The best order of 6 unequal parallel dipoles on a ring

6 classical particles move on a circle of radius 1: 2 of kind A (moment q = 3), 1 of kind B (moment q = 4), 2 of kind C (moment q = 6) and 1 of kind D (moment q = 9). A pair at chord distance r adds qq′/r³. Find the order in the ground state, and enclose its energy E₀.

Bounds, including the cost of other orders, are rounded outwards (lower ones down, upper ones up), and the closest rival's energy down and its slack up. Percentages come from the printed bounds.

Clusters first. Each pair is best off diametrically opposite, which gives AA 1 × 1.125, AB 2 × 1.5, AC 4 × 2.25, AD 2 × 3.375, BC 2 × 3, BD 1 × 4.5, CC 1 × 4.5, CD 2 × 6.75. So E₀ ≥ 48.375. The sum of a triple's three such pair energies has the minimum (certified as below) AAB 6.327 (×1), AAC 8.485 (×2), AAD 11.570 (×1), ABC 10.221 (×4), ABD 13.866 (×2), ACC 13.529 (×2), ACD 18.242 (×4), BCC 16.035 (×1), BCD 21.446 (×2), CCD 27.509 (×1). Each pair lies in 4 triples, and dividing the total by 4 gives E₀ ≥ 72.48. The 15 clusters of 4, divided by 6, give 102.16. The 6 clusters of 5, divided by 4, give 138.01.

In a fixed cyclic order a pair's angle θ stays between 0 and 2π, and with r = 2 sin(θ/2) its energy has a second derivative of at least (3/32)qq′. Under shifts δ with Σqδ = 0, the pairs' Taylor terms ½ × (3/32)qq′(δ − δ′)² add up to (93/64)Σqδ², as Σq = 31. So trial angles with net torques G (per radian) bound their whole order by E ≥ E_trial − Σ (16/93)G²/q. Take ACBCAD at 0, 56.9, 117.2, 177.6, 234.5, 297.2 degrees. For each later particle, a row gives the distance, the pair energy and the torque on that particle, each calculated from the angles.
A₁ | 0.953, 20.811, 57.613 | 1.707, 2.412, 2.209 | 2, 2.251, 0.071 | 1.778, 1.601, −1.237 | 1.042, 23.864, −58.642
C₂ | 1.005, 23.677, 61.144 | 1.738, 6.856, 5.854 | 2, 2.251, 0.071 | 1.729, 10.44, −9.096
B₃ | 1.006, 23.57, 60.747 | 1.708, 2.408, 2.201 | 2, 4.5, 0
C₄ | 0.953, 20.811, 57.613 | 1.729, 10.456, 9.128
A₅ | 1.041, 23.966, 59.01
particle | G | slack
A₁ | −0.014 | 1.1×10⁻⁵
C₂ | −0.36 | 0.0037
B₃ | 0.405 | 0.0071
C₄ | −0.069 | 0.00014
A₅ | −0.362 | 0.0075
D₆ | 0.4 | 0.0031
The rows' pair energies sum to 50.939 + 43.224 + 30.478 + 31.267 + 23.966. The minimum for ACBCAD is therefore in [179.852, 179.875].

trial for ACBCAD | lower | upper | gap/E₀
equal spacing | 111 | 182 | 39%
equilibrium rounded to 5° | 124 | 182 | 32%
equilibrium rounded to 1° | 176.7 | 180.0 | 1.8%
equilibrium rounded to 0.1° | 179.852 | 179.875 | 0.013%
Measured from the final upper bound, the cluster bounds leave 73%, 60%, 43% and 23%.

The closest rival, ACACBD, taken at 0, 56.8, 113.3, 169.8, 230.4, 297.2, has the torques −0.152, −0.051, −0.138, 0.336, −0.365, 0.37, so it can't go below its energy less its slack, 180.176 − 0.015 = 180.161. Certifying all 16 orders (up to rotation and reflection) at their equilibria, in interval arithmetic, took 0.03 s.
rank | order | spacings, each to the nearest degree | E, at least
1 | ACBCAD | 57, 60, 60, 57, 63, 63 | 179.8738
2 | ACACBD | 57, 57, 57, 61, 67, 63 | 180.176
3 | ABCCAD | 51, 60, 66, 57, 63, 62 | 180.377
4 | ABDACC | 51, 66, 63, 57, 66, 56 | 180.646
5 | AACCBD | 48, 56, 66, 61, 67, 62 | 181.02
6 | ABCACD | 51, 60, 56, 57, 73, 62 | 181.12
7 | ABCADC | 51, 60, 57, 63, 73, 56 | 181.22
8 | ABCDAC | 51, 60, 73, 63, 57, 56 | 181.27
9 | ABDCAC | 51, 66, 73, 57, 56, 56 | 181.43
10 | AACBCD | 48, 56, 60, 60, 73, 62 | 181.51
11 | AACBDC | 48, 56, 60, 67, 73, 56 | 181.94
12 | ABACCD | 51, 51, 56, 66, 73, 62 | 181.96
13 | AABCCD | 48, 51, 60, 66, 73, 62 | 182.32
14 | AABDCC | 47, 51, 66, 73, 66, 56 | 182.66
15 | ABACDC | 51, 51, 56, 73, 73, 56 | 182.75
16 | AABCDC | 47, 51, 60, 73, 73, 56 | 183.19
The first equilibrium's energy is at most 179.8739. So 179.8738 ≤ E₀ ≤ 179.8739, and the ground state is ACBCAD. Any inequivalent order costs at least 0.30 more, about 0.17% of E₀.